Completing the square for a quadratic-plus-quartic potential in three dimensions

(a) A particle in three dimensions has H = −∇² + V with V = 2r⁴ + r²/4 (ħ²/2m = 1). E₀ is its lowest energy. Bound E₀ from below by factorizing H, and from above by a trial state.
(b) E₀ is its lowest energy with angular momentum ℓ = 1. The rest is as in (a).
(c) E₀ is its lowest energy with angular momentum ℓ = 3. The rest is as in (a).

Bounds are rounded outwards (lower ones down, upper ones up). Gaps, and the percentages by which bounds miss, come from the rounded numbers as printed.

(a) The ground state has no node, so work among radial states. Here ∇²ψ = ψ″ + 2ψ′/r, with weight r².

For real W(r), integrating ‖ψ′ + Wψ‖² by parts gives H = A†A + U, with A = d/dr + W and U = V + div W − W², where div W = W′ + 2W/r (it is enough to treat ψ that vanish near r = 0). As A†A ≥ 0, E₀ ≥ inf U, and a number lies under U if the difference can be written with no negative term.

With W = ar, U = 2r⁴ + (1/4 − a²)r² + 3a, and inf U is largest near a = 1.86. For W = 2r,
  div W = 6 and W² = 4r²
  U = 2r⁴ − 15r²/4 + 6
  U − 21/5 = 2r⁴ − 15r²/4 + 9/5 = 2(r² − 15/16)² + 27/640 ≥ 0
so E₀ ≥ 21/5 = 4.2.

With W = br² + ar, U = (2 − b²)r⁴ − 2abr³ + (1/4 − a²)r² + 4br + 3a, and inf U is largest near a = 1.56 and b = 0.485. For W = 11r²/20 + 31r/20,
  div W = 11r/5 + 93/20 and W² = 121r⁴/400 + 341r³/200 + 961r²/400
  U = 679r⁴/400 − 341r³/200 − 861r²/400 + 11r/5 + 93/20
  U − 93/20 = (679/400)r²(r − 1)² + (539/320)r(r − 8/7)² + 9r³/1600 ≥ 0
so E₀ ≥ 93/20 = 4.65.

Upper bound. The mean energy of any trial state is at least E₀. The state ψ = e^(−ar²/2) has ⟨rⁿ⁺²⟩/⟨rⁿ⟩ = (n + 3)/(2a), and kinetic energy 3a/2. So ⟨H⟩ = 3a/2 + 15/(2a²) + 3/(8a), which has a minimum near a = 2.19, and a = 7/3 gives E₀ ≤ 7/2 + 135/98 + 9/56 = 1975/392 < 5.0383.

A more flexible state does better. Take ψ = (1 + 4r²/5)φ with φ = e^(−3r²/2), so that ψ′/φ = −12r³/5 − 7r/5. Averaging over the normalized φ², ⟨rⁿ⁺²⟩/⟨rⁿ⟩ = (n + 3)/6, so ⟨r²⟩ = 1/2, ⟨r⁴⟩ = 5/12, ⟨r⁶⟩ = 35/72 and ⟨r⁸⟩ = 35/48. Then
  norm = ⟨16r⁴/25 + 8r²/5 + 1⟩ = 4/15 + 4/5 + 1 = 31/15
  kinetic = ⟨144r⁶/25 + 168r⁴/25 + 49r²/25⟩ = 14/5 + 14/5 + 49/50 = 329/50
  potential = ⟨32r⁸/25 + 84r⁶/25 + 12r⁴/5 + r²/4⟩ = 14/15 + 49/30 + 1 + 1/8 = 443/120
and E₀ ≤ (329/50 + 443/120)/(31/15) = 6163/1240 < 4.9702.

So 4.6500 ≤ E₀ ≤ 4.9702, a gap of 6.4% of the zero-point energy. Numerically (uncertified) E₀ ≈ 4.96442. On the same scale the lower bounds 4.2000 and 4.6500 miss it by 15% and 6.3%, and the upper bounds 5.0383 and 4.9702 by 1.5% and 0.12%. In the numerical state, and for the last W, ⟨A†A⟩ makes up 2% of E₀ − 93/20 and ⟨U − 93/20⟩ the other 98%.

(b) Writing ψ = rYf(r), with Y a spherical harmonic, makes f a radial function in 5 dimensions, with ∇²f = f″ + 4f′/r and weight r⁴.

For real W(r), integrating ‖f′ + Wf‖² by parts gives H = A†A + U, with A = d/dr + W and U = V + div W − W², where div W = W′ + 4W/r (it is enough to treat f that vanish near r = 0).

With W = ar, U = 2r⁴ + (1/4 − a²)r² + 5a, and inf U is largest near a = 2.19. For W = 2r,
  div W = 10 and W² = 4r²
  U = 2r⁴ − 15r²/4 + 10
  U − 41/5 = 2r⁴ − 15r²/4 + 9/5 = 2(r² − 15/16)² + 27/640 ≥ 0
so E₀ ≥ 41/5 = 8.2.

With W = br² + a, U = (2 − b²)r⁴ + (1/4 − 2ab)r² + 6br − a² + 4a/r, and inf U is largest near a = 0.910 and b = 1.40. For W = 11r²/8 + 15/16,
  div W = 33r/4 + 15/(4r) and W² = 121r⁴/64 + 165r²/64 + 225/256
  U = 7r⁴/64 − 149r²/64 + 33r/4 − 225/256 + 15/(4r)
  r(U − 71/8) = 7r⁵/64 − 149r³/64 + 33r²/4 − 2497r/256 + 15/4 = (r − 1)²[(r − 2)²(7r/64 + 21/32) + 3r/16 + 13/32] + (r − 433/512)² + 927/262144 ≥ 0
so E₀ ≥ 71/8 = 8.875.

Upper bound. The state f = e^(−ar²/2) has ⟨rⁿ⁺²⟩/⟨rⁿ⟩ = (n + 5)/(2a), and kinetic energy 5a/2. So ⟨H⟩ = 5a/2 + 35/(2a²) + 5/(8a), which has a minimum near a = 2.44, and a = 5/2 gives E₀ ≤ 25/4 + 14/5 + 1/4 = 93/10 = 9.3.

A more flexible state does better. Take f = (1 + 9r²/8)φ with φ = e^(−27r²/16), so that f′/φ = −243r³/64 − 9r/8. Averaging over the normalized φ², ⟨rⁿ⁺²⟩/⟨rⁿ⟩ = 4(n + 5)/27, so ⟨r²⟩ = 20/27, ⟨r⁴⟩ = 560/729, ⟨r⁶⟩ = 2240/2187 and ⟨r⁸⟩ = 98560/59049. Then
  norm = ⟨81r⁴/64 + 9r²/4 + 1⟩ = 35/36 + 5/3 + 1 = 131/36
  kinetic = ⟨59049r⁶/4096 + 2187r⁴/256 + 81r²/64⟩ = 945/64 + 105/16 + 15/16 = 1425/64
  potential = ⟨81r⁸/32 + 1233r⁶/256 + 41r⁴/16 + r²/4⟩ = 3080/729 + 4795/972 + 1435/729 + 5/27 = 3665/324
and E₀ ≤ (1425/64 + 3665/324)/(131/36) < 9.228.

So 8.875 ≤ E₀ ≤ 9.228, a gap of 3.8% of the height above the bottom of the well. Numerically (uncertified) E₀ ≈ 9.2186. On the same scale the lower bounds 8.200 and 8.875 miss it by 11% and 3.7%, and the upper bounds 9.300 and 9.228 by 0.88% and 0.10%. In the numerical state, and for the last W, ⟨A†A⟩ makes up 5% of E₀ − 71/8 and ⟨U − 71/8⟩ the other 95%.

(c) Writing ψ = r³Yf(r), with Y a spherical harmonic, makes f a radial function in 9 dimensions, with ∇²f = f″ + 8f′/r and weight r⁸.

For real W(r), integrating ‖f′ + Wf‖² by parts gives H = A†A + U, with A = d/dr + W and U = V + div W − W², where div W = W′ + 8W/r (it is enough to treat f that vanish near r = 0).

With W = ar, U = 2r⁴ + (1/4 − a²)r² + 9a, and inf U is largest near a = 2.65. For W = 5r/2,
  div W = 45/2 and W² = 25r²/4
  U = 2r⁴ − 6r² + 45/2
  U − 18 = 2r⁴ − 6r² + 9/2 = 2(r² − 3/2)² ≥ 0
so E₀ ≥ 18.

Upper bound. The state f = e^(−ar²/2) has ⟨rⁿ⁺²⟩/⟨rⁿ⟩ = (n + 9)/(2a), and kinetic energy 9a/2. So ⟨H⟩ = 9a/2 + 99/(2a²) + 9/(8a), which has a minimum near a = 2.83, and a = 11/4 gives E₀ ≤ 99/8 + 72/11 + 9/22 = 1701/88 < 19.330.

A more flexible state does better. Take f = (1 + 7r²/6)φ with φ = e^(−7r²/4), so that f′/φ = −49r³/12 − 7r/6. Averaging over the normalized φ², ⟨rⁿ⁺²⟩/⟨rⁿ⟩ = (n + 9)/7, so ⟨r²⟩ = 9/7, ⟨r⁴⟩ = 99/49, ⟨r⁶⟩ = 1287/343 and ⟨r⁸⟩ = 19305/2401. Then
  norm = ⟨49r⁴/36 + 7r²/3 + 1⟩ = 11/4 + 3 + 1 = 27/4
  kinetic = ⟨2401r⁶/144 + 343r⁴/36 + 49r²/36⟩ = 1001/16 + 77/4 + 7/4 = 1337/16
  potential = ⟨49r⁸/18 + 721r⁶/144 + 31r⁴/12 + r²/4⟩ = 2145/98 + 14729/784 + 1023/196 + 9/28 = 36233/784
and E₀ ≤ (1337/16 + 36233/784)/(27/4) = 50873/2646 < 19.227.

So 18.000 ≤ E₀ ≤ 19.227, a gap of 6.4% of the height above the bottom of the well. Numerically (uncertified) E₀ ≈ 19.2068. On the same scale the lower bound misses it by 6.3%, and the upper bounds 19.330 and 19.227 by 0.64% and 0.11%. In the numerical state, ⟨A†A⟩ makes up 19% of E₀ − 18 and ⟨U − 18⟩ the other 81%.